Ternary alloy on the centred rectangular lattice: how to share the energy among clusters

The infinite centred rectangular lattice consists of the integer points (x, y) with x + y even, with metric R² = x² + 2y². Each site holds an atom X, Y or Z. An X or Y has the energy −μ, and a pair of them has V, labelled by its symmetry class and species. Z has no energy.

class | R² | example | pairs per site
1 | 3 | (0,0) to (1,1) | 2

Bound the ground-state energy per site, E₀, for (V₁_XX, V₁_YY, V₁_XY, μ_X, μ_Y) = (3, 3, 1, 6, 2), (3, 3, −2, 4, 2) and (6, 6, 1, 2, 6).

With θ and P the fractions of sites and of ordered pairs that hold those species, the energy per site is E = 2V₁_XX P₁_XX + 2V₁_YY P₁_YY + 4V₁_XY P₁_XY − μ_X θ_X − μ_Y θ_Y. If a cluster's energy ε averages to E over its symmetry images, then E₀ ≥ min ε. Equal shares divide each coefficient by the number of such terms in the cluster. Optimized shares, from a linear program, move weight between terms that are congruent under the lattice's symmetries. Consistent marginals also allow differences of congruent products that are not in H, which average to zero too. Every bound is checked exactly on all states. The clusters need not be nested, and a site's letter also stands for its value.

sites | cluster | terms in θ_X, θ_Y, P₁_XX, P₁_YY, P₁_XY | states up to symmetry
2 | a (0,0), b (1,1) | 2, 2, 1, 1, 2 | 6
4 | a (1,−1), b (0,0), c (2,0), d (1,1) | 4, 4, 4, 4, 8 | 36
5 | a (0,0), b (2,0), c (1,1), d (0,2), e (2,2) | 5, 5, 4, 4, 8 | 81
7 | a (1,−1), b (0,0), c (2,0), d (1,1), e (0,2), f (2,2), g (1,3) | 7, 7, 8, 8, 16 | 648

The 2-site cluster can be checked by hand. The table below lists its states up to symmetry, with their sums of the terms in θ_X, θ_Y, P₁_XX, P₁_YY, P₁_XY, and their energies.
For (3, 3, 1, 6, 2), equal shares for (θ_X, θ_Y, P₁_XX, P₁_YY, P₁_XY) are (−3, −1, 6, 6, 2), which gives ε₁ ≥ −3.
For (3, 3, −2, 4, 2), equal shares are (−2, −1, 6, 6, −4), which gives ε₂ ≥ −7.
For (6, 6, 1, 2, 6), equal shares are (−1, −3, 12, 12, 2), which gives ε₃ ≥ −3.

ab | sums of its terms | ε₁ | ε₂ | ε₃
ZZ | 0, 0, 0, 0, 0 | 0 | 0 | 0
ZX | 1, 0, 0, 0, 0 | −3 | −2 | −1
ZY | 0, 1, 0, 0, 0 | −1 | −1 | −3
XX | 2, 0, 1, 0, 0 | 0 | 2 | 10
XY | 1, 1, 0, 0, 1 | −2 | −7 | −2
YY | 0, 2, 0, 1, 0 | 4 | 4 | 6

For (3, 3, 1, 6, 2), take species X where x ≡ 0 mod 2; otherwise species Z (2-site cell). Its moments (θ_X, θ_Y, P₁_XX, P₁_YY, P₁_XY) are (1/2, 0, 0, 0, 0), so E₀ ≤ −3. The table gives a lowest state of each cluster under equal shares, and its lower bounds. Gaps, in brackets, are relative to the ordering energy (a uniformly random configuration’s energy minus this one’s), −8/9 + 3 = 19/9. Consistent marginals gain nothing over optimized shares on these clusters. An entry “same” repeats the bound to its left.

sites | lowest state | equal | optimized
2 | ZX | −3 | same
4 | ZXXZ | −3 | same
5 | XXZXX | −24/5 (85%) | −3
7 | ZXXZXXZ | −24/7 (20%) | −3

So E₀ = −3. On 5 sites equal shares pick XXZXX, which, averaged over the cluster's symmetries, gives ⟨cˣ⟩ = 0 but ⟨aˣ⟩ = 1 (aˣ is 1 if a holds X, and otherwise 0), although these are congruent.

For (3, 3, −2, 4, 2), take species Y where x ≡ 0 mod 2; otherwise species X (2-site cell). Its moments are (1/2, 1/2, 0, 0, 1/2), so E₀ ≤ −7. Gaps, in brackets, are relative to the ordering energy, −14/9 + 7 = 49/9. Consistent marginals gain nothing over optimized shares on these clusters.

sites | lowest state | equal | optimized
2 | XY | −7 | same
4 | XYYX | −7 | same
5 | XXYXX | −38/5 (11%) | −7
7 | YXXYXXY | −50/7 (2.6%) | −7

So E₀ = −7. On 5 sites equal shares pick XXYXX, which gives ⟨aˣcʸ⟩ = 1 but ⟨aʸcˣ⟩ = 0.

For (6, 6, 1, 2, 6), take species Y where x ≡ 0 mod 2; otherwise species Z (2-site cell). Its moments are (0, 1/2, 0, 0, 0), so E₀ ≤ −3. Gaps, in brackets, are relative to the ordering energy, 4/9 + 3 = 31/9. Consistent marginals gain nothing over optimized shares on these clusters.

sites | lowest state | equal | optimized
2 | ZY | −3 | same
4 | ZYYZ | −3 | same
5 | YYZYY | −24/5 (52%) | −3
7 | ZYYZYYZ | −24/7 (12%) | −3

So E₀ = −3. On 5 sites equal shares pick YYZYY, which gives ⟨cʸ⟩ = 0 but ⟨aʸ⟩ = 1.

The linear programs for the two largest clusters took 0.06 s on 5 sites and 0.2 s on 7 sites.